Seven quantum particles joined as a network of 11 bonds: bounds from springs

Seven distinguishable particles of mass 1 move in the one-dimensional continuum at zero total momentum. They are bonded along 12, 16, 23, 26, 34, 45, 46, 47, 56, 57, 67, and H = Σpᵢ²/2mᵢ + Σ_bonds v(r), with ħ = 1. Bound the ground-state energy E for v = ln r and v = r⁶.

Bounds are rounded outwards (lower ones down, upper ones up), and the constants in their formulas in the safe direction; error margins can move even an exact value by one in its last digit. Percentages come from the printed numbers.

If the kinetic energy is at least Σap², with each p conjugate to its bond, then E is at least the sum of the lowest levels e(a) of ap² + v. The naive split divides each particle's 1/2m equally among its bonds. Any springs kr²/2 on the bonds give a split that wastes nothing: if their ground state has ⟨r²⟩ = (1/2)D on a bond, then a = kD²/2 and p = Σₗ⟨rₗ·r⟩pₗ/⟨r²⟩ (optimized Hall–Post). In the tables D, a and e are rounded down in turn, and sums count each bond of a row. For k = 1 the normal modes' z = ω² solve (z − 4)(z⁵ − 18z⁴ + 121z³ − 374z² + 523z − 266) = 0, and are 1.30, 1.75, 3.84, 4, 4.94, 6.17, so Σω = ΣD ≈ 11.13.
bonds | naive a | D | a
12 | 1/4 + 1/6 = 5/12 | 1.10660 | 0.61228
16 | 1/4 + 1/10 = 7/20 | 1.06397 | 0.56601
23 | 1/6 + 1/4 = 5/12 | 1.14117 | 0.65113
26 | 1/6 + 1/10 = 4/15 | 0.97806 | 0.47830
34 | 1/4 + 1/8 = 3/8 | 1.11732 | 0.62420
45, 47 | 1/8 + 1/6 = 7/24 | 0.96658 | 0.46713
46 | 1/8 + 1/10 = 9/40 | 0.89281 | 0.39855
56, 67 | 1/6 + 1/10 = 4/15 | 0.94779 | 0.44915
57 | 1/6 + 1/6 = 1/3 | 0.99999 | 0.49999

For v = ln r, scaling gives e(a) ≥ −0.529838 + (ln a)/2. The best springs obey k ∝ 1/D, solved by iteration (0.06 s) and rounded.
bond | naive e | e at k = 1 | tuned k | D | a | e
12 | −0.9676 | −0.77513 | 0.73 | 1.27621 | 0.59447 | −0.78989
16 | −1.0548 | −0.81441 | 0.77 | 1.20281 | 0.55699 | −0.82245
23 | −0.9676 | −0.74437 | 0.69 | 1.34295 | 0.62221 | −0.76708
26 | −1.1908 | −0.89860 | 0.86 | 1.08169 | 0.50312 | −0.87331
34 | −1.0203 | −0.76549 | 0.72 | 1.29081 | 0.59982 | −0.78541
45 (×2) | −1.1460 | −0.91042 | 0.92 | 1.01054 | 0.46974 | −0.90763
46 | −1.2757 | −0.98980 | 1 | 0.92757 | 0.43019 | −0.95161
56 (×2) | −1.1908 | −0.93004 | 0.94 | 0.98592 | 0.45685 | −0.92154
57 | −1.0792 | −0.87643 | 0.88 | 1.05117 | 0.48618 | −0.89043
Summing over bonds gives E ≥ −12.2296 (naive), −9.54515 (k = 1) and −9.53852 (tuned k). Parabolas α + 4.64 kr²/2 that touch v lie above it, so envelope theory gives Σα + (1/2)Σω ≤ −13.0185 + 5.1049 × √4.64, and E ≤ −2.0222. A Gaussian with variances sD has ⟨H⟩ ≤ 1.2763/s + 5.5 ln s − 6.4746, so E ≤ −9.0089 at s = 0.232. Write it as exp(−ρ²/4s). Any function of this hyperradius ρ sees at most −0.85087∇² + 11 ln ρ − 15.362 in 6 dimensions, the operator that reproduces those terms, so E ≤ −9.1505.
Thus −9.53852 ≤ E ≤ −9.1505. Relative to ⟨T⟩ = 5.5, the three splits fall short by 56%, 7.2% and 7.1%, and the envelope misses by 130%. Tuning the springs closes 2% of the gap left at k = 1.

For v = r⁶, scaling gives e(a) ≥ 1.1448 a^(3/4). The best springs obey k ∝ D², solved by iteration (0.07 s) and rounded.
bond | naive e | e at k = 1 | tuned k | D | a | e
12 | 0.5937 | 0.79239 | 0.97 | 1.13997 | 0.63027 | 0.80979
16 | 0.5209 | 0.74704 | 0.92 | 1.11653 | 0.57345 | 0.75439
23 | 0.5937 | 0.82981 | 1 | 1.15998 | 0.67277 | 0.85041
26 | 0.4248 | 0.65842 | 0.82 | 1.04858 | 0.45080 | 0.62982
34 | 0.5485 | 0.80393 | 0.98 | 1.14833 | 0.64614 | 0.82503
45 (×2) | 0.4543 | 0.64685 | 0.83 | 1.06030 | 0.46655 | 0.64625
46 | 0.3739 | 0.57423 | 0.73 | 0.99591 | 0.36202 | 0.53429
56 (×2) | 0.4248 | 0.62809 | 0.81 | 1.04670 | 0.44371 | 0.62237
57 | 0.5022 | 0.68069 | 0.88 | 1.08465 | 0.51764 | 0.69863
Summing over bonds gives E ≥ 5.3159 (naive), 7.63639 (k = 1) and 7.63960 (tuned k). Parabolas α + 1.42 kr²/2 that touch v lie below it, so envelope theory gives Σα + (1/2)Σω ≥ −2.0656 + 5.2077 × √1.42, and E ≥ 4.1400. A Gaussian with variances sD has ⟨H⟩ ≤ 1.3020/s + 210.65 s³, so E ≤ 8.1484 at s = 0.213. Functions of its hyperradius see at most −0.86800∇² + 0.43886 ρ⁶ in 6 dimensions, so E ≤ 7.9210.
Thus 7.63960 ≤ E ≤ 7.9210. Relative to the best upper bound, the three splits fall short by 33%, 3.6% and 3.6%, and the envelope misses by 48%. Tuning the springs closes 1% of the gap left at k = 1.